Consistent marginals for the spin-1 XY J₁–J₂ chain with single-ion anisotropy

Each site n ∈ ℤ has a spin Sₙ of length 1 (ħ = 1), and

H = Σₙ [−SˣₙSˣₙ₊₁ − 0.75 (SʸₙSʸₙ₊₁ + SˣₙSˣₙ₊₂) − 0.5625 SʸₙSʸₙ₊₂ + 0.25 (Sᶻₙ)²].

Bound the ground-state energy per site, e, by requiring a cluster's density matrix to look translation invariant.

Gaps and percentages come from the printed, rounded numbers, unless stated otherwise.

On S₁…S₄, sharing each term equally among its copies gives

K = −(1/3) (Sˣ₁Sˣ₂ + Sˣ₂Sˣ₃ + Sˣ₃Sˣ₄) − (1/4) (Sʸ₁Sʸ₂ + Sʸ₂Sʸ₃ + Sʸ₃Sʸ₄) − (3/8) (Sˣ₁Sˣ₃ + Sˣ₂Sˣ₄) − (9/32) (Sʸ₁Sʸ₃ + Sʸ₂Sʸ₄) + (1/16) [(Sᶻ₁)² + (Sᶻ₂)² + (Sᶻ₃)² + (Sᶻ₄)²],

whose translates add up to H. The sectors of K begin at −1.732583 for even parity of the number of steps down from all spins up and −1.705 for odd. So e ≥ −1.73259 (bounds are verified and rounded outwards). Averaged over translations, the true state has the same reduced density matrix (marginal) on S₁S₂S₃ and S₂S₃S₄, and minimizing ⟨K⟩ under that condition raises the bound to −1.72728. To see what matters, each row below requires one more operator to have the same mean on all its copies in the cluster. Each was picked for its gain and simplicity, from up to 13 tried at that step.

operator | copies' means in the previous optimal density matrix | e ≥ | part of the full gain so far | lost if only this row is dropped (from unrounded values)
(Sˣₙ)² | 0.936, 0.925, 0.925, 0.936 | −1.73064 | 37% | 65%
SʸₙSʸₙ₊₁ | 0.247, 0.217, 0.247 | −1.72799 | 87% | 15%
SˣₙSˣₙ₊₁(Sᶻₙ₊₂)² | 0.399, 0.387 | −1.72782 | 90% | 11%
(Sᶻₙ)² | 0.458, 0.467, 0.461, 0.466 | −1.72748 | 96% | 10%
(Sᶻₙ)²(Sᶻₙ₊₁)² | 0.224, 0.220, 0.224 | −1.72739 | 98% | 2%
Sᶻₙ(Sᶻₙ₊₁)²Sᶻₙ₊₂ | −0.045, −0.048 | −1.72729 | 99.8% | 2%

The multipliers of these conditions add terms that cancel between translates. Rounded, they give the certificate

K′ = −0.35 Sˣ₁Sˣ₂ − 0.3 Sˣ₂Sˣ₃ − 0.35 Sˣ₃Sˣ₄ − 0.15 Sʸ₁Sʸ₂ − 0.35 Sʸ₂Sʸ₃ − 0.25 Sʸ₃Sʸ₄ − 0.375 Sˣ₁Sˣ₃ − 0.375 Sˣ₂Sˣ₄ − 0.28125 Sʸ₁Sʸ₃ − 0.28125 Sʸ₂Sʸ₄ + 0.05 (Sᶻ₁)² + 0.1 (Sᶻ₂)² − 0.1 (Sᶻ₃)² + 0.2 (Sᶻ₄)² + 0.2 (Sˣ₁)² − 0.1 (Sˣ₂)² − 0.4 (Sˣ₃)² + 0.3 (Sˣ₄)² + 0.2 Sˣ₁Sˣ₂(Sᶻ₃)² − 0.2 Sˣ₂Sˣ₃(Sᶻ₄)² − 0.05 (Sᶻ₂)²(Sᶻ₃)² + 0.05 (Sᶻ₃)²(Sᶻ₄)² + 0.05 Sᶻ₁(Sᶻ₂)²Sᶻ₃ − 0.05 Sᶻ₂(Sᶻ₃)²Sᶻ₄.

The sectors of K′ begin at −1.727452 for even parity and −1.702 for odd. So e ≥ −1.72746. The last row's −1.72729 uses the multipliers before rounding, and the full −1.72728 uses all the conditions, in separate certificates.

Matrix-product states of bond dimension χ give e ≤ −1.673 (χ = 2) and −1.677 (χ = 4 to 32). The best product state found has −1.6272, so the correlation energy is about 0.0498. The table's three lower bounds impose no condition, equal means for the terms of H, and equal marginals. The gap from the third to −1.677 is given relative to the correlation energy.

cluster | states | no condition | terms of H | marginals | gap | time
S₁S₂S₃ | 27 | −1.803 | −1.802 | −1.801 | 249% | 0.3 s
S₁…S₄ | 81 | −1.73259 | −1.72747 | −1.72728 | 101% | 0.06 s
S₁…S₅ | 243 | −1.707 | −1.694 | −1.694 | 34% | 1 s

Hence −1.694 ≤ e ≤ −1.677. The lower bound comes from the marginals on S₁…S₅, by a separate certificate that is not printed. On S₁…S₅, operators outside H add nothing to the digits of −1.694.

uncertified mean (a selection) | optimum on 4 spins | on 5 | trial state
SˣₙSˣₙ₊₁ | 0.868 | 0.914 | 0.956
SʸₙSʸₙ₊₁ | 0.229 | 0.168 | 0.107
SˣₙSˣₙ₊₂ | 0.879 | 0.911 | 0.953
SʸₙSʸₙ₊₂ | 0.257 | 0.155 | 0.081
(Sᶻₙ)² | 0.463 | 0.470 | 0.476
(Sˣₙ)² | 0.931 | 0.955 | 0.977
SˣₙSˣₙ₊₁(Sᶻₙ₊₂)² | 0.395 | 0.427 | 0.452
(Sᶻₙ)²(Sᶻₙ₊₁)² | 0.222 | 0.227 | 0.230

The optimum has entropy under 0.01 bits on S₁…S₄ but 1.28 on S₁S₂S₃, a drop that no translation-invariant state can have. On S₁…S₅ the drop is 1.2 bits.

With coefficient g on O = (Sᶻₙ)², equal marginals within S₁…S₄ and freshly optimized trial states with χ ≤ 16 give:

g | e ≥ | e ≤ | product state | gap | ⟨O⟩ at the optimum | in the trial state
0.125 | −1.786 | −1.737 | −1.688 | 100% | 0.473 | 0.485
0.25 | −1.72728 | −1.677 | −1.6272 | 101% | 0.463 | 0.476
0.375 | −1.670 | −1.618 | −1.568 | 104% | 0.453 | 0.467
0.5 | −1.614 | −1.560 | −1.509 | 106% | 0.444 | 0.458
0.75 | −1.506 | −1.448 | −1.395 | 109% | 0.424 | 0.440